Bazley's bounds for two particles on a sphere, with Rydberg-dressed repulsion

Two spin-½ fermions on the surface of a sphere in ℝ³ have H = −½(∇₁² + ∇₂²) + V, with V = 8/(1 + r⁶) along the chord r, for unit radius. E is the second level of symmetry ¹Fᵉ, whose states are functions of r times (ζ₁z₂ − ζ₂z₁)(ζ₁² − ζ₂²), with ζ = x + iy.

Bounds are rounded outwards (lower ones down, upper ones up). Gaps come from the printed numbers.

Write the state as f(r) times the free state with orbital momenta 1 and 3. On f, H = 7 + K + V, and means ⟨…⟩ have the weight r⁵(4 − r²)² on [0, 2]. Here Krᵏ = ¼k(k + 10) rᵏ − k(k + 4) rᵏ⁻², so Kr² = −12 + 6r². ⟨Krᵏ⟩ = 0 gives ⟨r²⟩ = 2, ⟨r⁴⟩ = 32/7, ⟨r⁶⟩ = 80/7, ⟨r⁸⟩ = 640/21 and ⟨r¹⁰⟩ = 256/3.

K has eigenfunctions f₀ = 1 and f₁ = 1 − (1/2)r², at 0 and 6, and ⟨f₁²⟩ = ⟨1 − r² + (1/4)r⁴⟩ = 1 − 2 + 8/7 = 1/7. If P projects on the first n, Schwarz's inequality gives Bazley's V ≥ P(PV⁻¹P)⁻¹P. K plus this smaller operator is an n × n matrix with all other levels untouched, so its levels are lower bounds. V⁻¹ = (1 + r⁶)/8 needs
⟨f₀|1 + r⁶|f₀⟩ = ⟨1 + r⁶⟩ = 1 + 80/7 = 87/7
⟨f₀|1 + r⁶|f₁⟩ = ⟨1 − (1/2)r² + r⁶ − (1/2)r⁸⟩ = 1 − 1 + 80/7 − 320/21 = −80/21
⟨f₁|1 + r⁶|f₁⟩ = ⟨1 − r² + (1/4)r⁴ + r⁶ − r⁸ + (1/4)r¹⁰⟩ = 17/7.
Normalized, V⁻¹ ≈ [[1.554, −1.260], [−1.260, 2.125]], which is inverted before rounding.
For n = 2, inverting and adding K gives [[1.2398, 0.7350], [0.7350, 6.9064]], with second eigenvalue 4.0731 + √(2.8333² + 0.7350²) ≈ 7.000 < 14, so E − 7 ≥ 7.000.

Rayleigh–Ritz in the same functions gives upper bounds. Here are the bounds on E − 7, with gaps relative to V's shift of this level, about 2.28.
n | lower | upper | gap
2 | 7.000 | 8.796 | 79%
3 | 8.063 | 8.290 | 10%
4 | 8.262 | 8.280 | 0.79%
8 | 8.27810 | 8.27834 | 0.011%
16 | 8.278326686 | 8.278326756 | 3.1×10⁻⁶%
32 | 8.27832675525 | 8.27832675526 | 4.4×10⁻¹⁰%
Altogether 15.27832675525 ≤ E ≤ 15.27832675526.